17 free fermions in a polyomino of 13 squares

· · A · ·
· · B C ·
D E F G ·
H I J K L
· · · M ·

A to M are unit squares. Spinless fermions fill the lowest 17 levels λₙ of the continuum −∇² in their union, which has hard walls. Bound each level and the total energy. How sharp is Yang's inequality?

Bounds are rounded outwards (lower ones down, upper ones up). Gaps and percentages come from the printed bounds.

With area 13, the Li–Yau bound on the sum is 2π×17²/13 ≥ 139.6. Cutting the region into rectangles, and freeing each side that isn't entirely wall, lowers every level. A rectangle's levels are π² times the sum of (half-waves/length)² along x and y:

piece | size | hard on | levels/π²
A | 1×1 | left, right, top | 1 + (1/2)² = 5/4; too high: 1 + (3/2)² = 13/4
BC | 2×1 | left, right | (1/2)² + 0 = 1/4; 1 + 0 = 1; (1/2)² + 1 = 5/4; too high: 1 + 1 = 2
DEHI | 2×2 | left, bottom, top | (1/4)² + (1/2)² = 5/16; (3/4)² + (1/2)² = 13/16; (1/4)² + 1 = 17/16; too high: (3/4)² + 1 = 25/16
FGJK | 2×2 | no side | 0 + 0 = 0; 0 + (1/2)² = 1/4; (1/2)² + 0 = 1/4; (1/2)² + (1/2)² = 1/2; 0 + 1 = 1; 1 + 0 = 1; (1/2)² + 1 = 5/4; 1 + (1/2)² = 5/4; too high: 1 + 1 = 2
L | 1×1 | right, bottom, top | (1/2)² + 1 = 5/4; too high: (3/2)² + 1 = 13/4
M | 1×1 | left, right, bottom | 1 + (1/2)² = 5/4; too high: 1 + (3/2)² = 13/4

Hard partitions raise every level:

piece | size | levels/π²
A, L, M | 1×1 | 1 + 1 = 2; too high: 1 + 2² = 5
BC | 2×1 | (1/2)² + 1 = 5/4; 1 + 1 = 2; too high: (3/2)² + 1 = 13/4
DEFGHIJK | 4×2 | (1/4)² + (1/2)² = 5/16; (1/2)² + (1/2)² = 1/2; (3/4)² + (1/2)² = 13/16; (1/4)² + 1 = 17/16; (1/2)² + 1 = 5/4; 1 + (1/2)² = 5/4; (3/4)² + 1 = 25/16; (5/4)² + (1/2)² = 29/16; 1 + 1 = 2; (1/4)² + (3/2)² = 37/16; (1/2)² + (3/2)² = 5/2; (3/2)² + (1/2)² = 5/2; too high: (5/4)² + 1 = 41/16

Crouzeix–Raviart levels μₙ on triangles of diameter at most h give 1/λₙ ≤ 1/μₙ + (0.1893h)² (Liu). This proves λ₂₀ ≥ 25.7, which lets the Lehmann–Goerisch method turn 19 piecewise polynomial Ritz functions into lower bounds. Level by level, there are four lower bounds and two upper ones:

n | ≥ cut | ≥ enclosing 5×5 box | ≥ Liu | ≥ Lehmann | ≤ Ritz | ≤ partitioned
1 | 0 | 0.78 | 2.41 | 2.4380 | 2.4381 | 3.09
2 | 2.46 | 1.97 | 4.14 | 4.1635 | 4.1636 | 4.94
3 | 2.46 | 1.97 | 5.62 | 5.7079 | 5.7081 | 8.02
4 | 2.46 | 3.15 | 6.98 | 7.0613 | 7.0614 | 10.49
5 | 3.08 | 3.94 | 9.37 | 9.5139 | 9.5140 | 12.34
6 | 4.93 | 3.94 | 10.25 | 10.3811 | 10.3813 | 12.34
7 | 8.01 | 5.13 | 10.91 | 11.0377 | 11.0378 | 12.34
8 | 9.86 | 5.13 | 12.30 | 12.4659 | 12.4660 | 15.43
9 | 9.86 | 6.71 | 12.92 | 13.1220 | 13.1222 | 17.89
10 | 9.86 | 6.71 | 14.40 | 14.6429 | 14.6431 | 19.74
11 | 10.48 | 7.10 | 15.47 | 15.7164 | 15.7166 | 19.74
12 | 12.33 | 7.89 | 15.84 | 16.0871 | 16.0873 | 19.74
13 | 12.33 | 7.89 | 17.72 | 18.0213 | 18.0217 | 19.74
14 | 12.33 | 9.86 | 19.09 | 19.4534 | 19.4538 | 19.74
15 | 12.33 | 9.86 | 19.35 | 19.7391 | 19.7393 | 22.83
16 | 12.33 | 10.26 | 21.98 | 22.4781 | 22.4816 | 24.68
17 | 12.33 | 10.26 | 22.90 | 23.4149 | 23.4205 | 24.68

Below, bracketing sums the cut and partitioned columns, and the finer Liu row and the last row sum theirs. The other rows are separate runs. Rows with a polynomial degree use Lehmann–Goerisch and Ritz, on meshes that are plain or graded towards the re-entrant corners. Liu's totals are compared with the last upper bound.

method | size | total ≥ | total ≤ | gap/upper | time
bracketing | 6 and 5 pieces | 137 | 268 | 49% | –
Liu, h = 0.50 | 292 edges | 180.0 | – | 20% | 50 ms
Liu, h = 0.13 | 4912 edges | 221.6 | – | 1.7% | 0.8 s
degree 2 | 85 functions | no bound, as Ritz value 19 is 28.56 | 248.0 | – | 9 ms
degree 3 | 205 functions | 215 | 227 | 5.3% | 40 ms
degree 3, graded | 715 functions | 220.1 | 226.1 | 2.7% | 90 ms
degree 5, graded | 3501 functions | 225.444 | 225.457 | 0.0058% | 0.5 s

In the plane, Yang's second inequality limits each level to three times the mean of those before it. For n = 2 to 17, the Ritz values make that at most 7.32, 9.91, 12.4, 14.6, 17.4, 19.7, 21.6, 23.6, 25.3, 27.2, 29.0, 30.6, 32.4, 34.3, 36.0, 37.9. It comes closest at n = 5, where Lehmann's bound is 65% of the limit.